Building a superpotential for a power plus a logarithm in four dimensions, one function at a time

In the continuum in four dimensions, H = −∇² + V(r) (ħ = 1, mass ½), with V(r) = r + 4 ln r. Bound the lowest level E with ℓ = 0 and with ℓ = 2 by factorizing H. Errors are relative to the kinetic energy.

Bounds are rounded outwards (lower ones down, upper ones up). Errors come from the printed numbers, unless stated otherwise.

For ℓ = 0 and any φ(r), let A = d/dr − 3/(2r) + φ. On reduced radial functions H = A†A + L, where L = V + φ′ + 3φ/r − φ², so E ≥ inf L (Barta), as A†A ≥ 0. If the solution of Au = 0 has a finite norm and energy, it gives the upper bound ⟨L⟩. Maximizing inf L is a convex problem. Of 32 candidate terms, each step adds the one that does best and can be rounded and proved in interval arithmetic, with near ties going to the shorter formula. A few of the others, picked by rank, are compared with it, using unrounded and uncertified optima. The tables give each step's bounds, L at a few radii, and the time to round and prove the lower bound. Errors are measured from the middle of the node count's interval.

1. Alone, √(2 + r) leaves an error of 20%. Using a constant instead would make it 1.5 times as large, and using 1/(5 + r) instead would make it 2.0 times as large. With φ = 0.9√(2 + r), L = −1.62 + 0.19r + 2.7√(2 + r)/r + 4 ln r + 0.45/√(2 + r) ≥ 3.49, tightest at r ≈ 0.94. Here u = r^(3/2) exp(−0.6(2 + r)^(3/2)).
2. Adding r/√(4 + r²) removes 91% of the error. That gain would be 95% as large with r e^(−0.2r), 17% with √r and under 1% with 1/r. With φ = 0.43√(2 + r) + 1.723r/√(4 + r²), L = −0.3698 + 0.8151r + 1.29√(2 + r)/r + 4 ln r − 1.48178r√(2 + r)/√(4 + r²) + 0.215/√(2 + r) + 6.892/√(4 + r²) − 2.968729r²/(4 + r²) − 1.723r²/(4 + r²)^(3/2) ≥ 3.968, tightest at r ≈ 0.69 and 1.7. Here u = r^(3/2) exp(−43(2 + r)^(3/2)/150 − 1.723√(4 + r²)).
3. Adding 1/(0.5 + r) removes 83% of the error. That gain would be 88% as large with r e^(−2r), 18% with √r and under 1% with 1/r. With φ = 0.93√(2 + r) + 0.63r/√(4 + r²) − 0.5978/(0.5 + r), φ′ = 0.465/√(2 + r) + 2.52/(4 + r²)^(3/2) + 2.3912/(1 + 2r)² and L ≥ 4.0079, tightest at r ≈ 0.51 and 1.3.
4. Adding r e^(−0.25r²) removes 90% of the error. That gain would be 99% as large with r/√(25 + r²). With φ = 0.975√(2 + r) + 0.602r/√(4 + r²) − 0.6425/(0.5 + r) − 0.04285r e^(−0.25r²), φ′ = 0.4875/√(2 + r) + 2.408/(4 + r²)^(3/2) + 2.57/(1 + 2r)² + 0.021425(r² − 2)e^(−0.25r²) and L ≥ 4.01539, tightest at r ≈ 0.79 and 1.8.
5. Adding r e^(−0.04r²) removes 65% of the error. That gain would be 88% as large with r/(25 + r²). With φ = 0.964√(2 + r) + 0.817r/√(4 + r²) − 0.63259/(0.5 + r) − 0.0669r e^(−0.25r²) − 0.06752r e^(−0.04r²), φ′ = 0.482/√(2 + r) + 3.268/(4 + r²)^(3/2) + 2.53036/(1 + 2r)² + 0.03345(r² − 2)e^(−0.25r²) + 0.0027008(2r² − 25)e^(−0.04r²) and L ≥ 4.01593, tightest at r ≈ 0.28, 0.77 and 1.4.

A validated node count gives 4.01621798 < E < 4.01621799, with a kinetic energy near 2.59.
step | lower | error | upper | error | L(0.3) | L(0.68) | L(1.1) | L(1.7) | L(3) | time
1 | 3.49 | 20% | 4.076 | 2.3% | 7.57 | 3.74 | 3.55 | 4.11 | 5.56 | 9 ms
2 | 3.968 | 1.9% | 4.0180 | 0.069% | 4.712 | 3.968 | 3.992 | 3.969 | 4.296 | 30 ms
3 | 4.0079 | 0.32% | 4.01634 | 0.0047% | 4.0232 | 4.0094 | 4.0087 | 4.0182 | 4.219 | 60 ms
4 | 4.01539 | 0.032% | 4.0162196 | 0.000062% | 4.01734 | 4.01560 | 4.01584 | 4.01543 | 4.0461 | 0.1 s
5 | 4.01593 | 0.011% | 4.01621831 | 0.000013% | 4.01602 | 4.01597 | 4.01599 | 4.01600 | 4.02424 | 0.2 s

Refitting without one term multiplies the final unrounded error by 260 (√(2 + r)), 9.8 (r/√(4 + r²)), 150 (1/(0.5 + r)), 6.9 (r e^(−0.25r²)) and 3.0 (r e^(−0.04r²)). At step 5 the dual optimum (uncertified), the lowest-energy distribution that these terms can't rule out, puts probabilities 0.0385, 0.4354, 0.3874, 0.1385 and 0.0002 at r ≈ 0.2820, 0.7709, 1.386, 2.061 and 8.891. Its ⟨r⟩ ≈ 1.17 and ⟨V⟩ ≈ 1.43 compare with the true 1.17 and 1.43.

For ℓ = 2, L = V + φ′ + 7φ/r − φ².

1. Alone, √(1 + r) leaves an error of 5.3%. Using a constant instead would make it 2.7 times as large, and using 1/(5 + r) instead would make it 4.2 times as large. With φ = √(1 + r), L = −1 + 7√(1 + r)/r + 4 ln r + 0.5/√(1 + r) ≥ 8.12, tightest at r ≈ 2.1. Here u = r^(7/2) exp(−2(1 + r)^(3/2)/3).
2. Adding r/(25 + r²) removes 88% of the error. That gain would be 98% as large with r/√(25 + r²). With φ = 0.47√(1 + r) + 12.4r/(25 + r²), L = −0.2209 + 0.7791r + 3.29√(1 + r)/r + 4 ln r + 0.235/√(1 + r) − 11.656r√(1 + r)/(25 + r²) + 99.2/(25 + r²) − 178.56r²/(25 + r²)² ≥ 8.266, tightest at r ≈ 1.3 and 2.5. Here u = r^(7/2) (25 + r²)^(−6.2) exp(−47(1 + r)^(3/2)/150).
3. Adding 1/(1 + r) removes 81% of the error. That gain would be 92% as large with √r. With φ = √(1 + r) + 3.05r/(25 + r²) − 0.806/(1 + r), L = −1 + 7√(1 + r)/r + 4 ln r + 2.112/√(1 + r) − 5.642/(r(1 + r)) − 6.1r√(1 + r)/(25 + r²) + 0.156364/(1 + r)² + 24.4/(25 + r²) + 4.9166r/((1 + r)(25 + r²)) − 15.4025r²/(25 + r²)² ≥ 8.2819, tightest at r ≈ 1.3 and 2.5.

A validated node count gives 8.2857055 < E < 8.2857057, with a kinetic energy near 3.10.
step | lower | error | upper | error | L(0.9) | L(1.6) | L(2.2) | L(2.9) | L(4) | time
1 | 8.12 | 5.3% | 8.299 | 0.43% | 9.66 | 8.24 | 8.13 | 8.28 | 8.68 | 8 ms
2 | 8.266 | 0.64% | 8.2868 | 0.035% | 8.334 | 8.273 | 8.270 | 8.283 | 8.562 | 20 ms
3 | 8.2819 | 0.12% | 8.285739 | 0.0011% | 8.2993 | 8.2834 | 8.2829 | 8.2846 | 8.3407 | 40 ms

At step 2 the dual optimum (uncertified), the lowest-energy distribution that these terms can't rule out, puts probabilities 0.224 and 0.776 at r ≈ 1.28 and 2.46. Its ⟨r⟩ ≈ 2.20 and ⟨V⟩ ≈ 5.21 compare with the true 2.20 and 5.19.

These factorizations alone put the excitation energy between 4.2656 and 4.2699.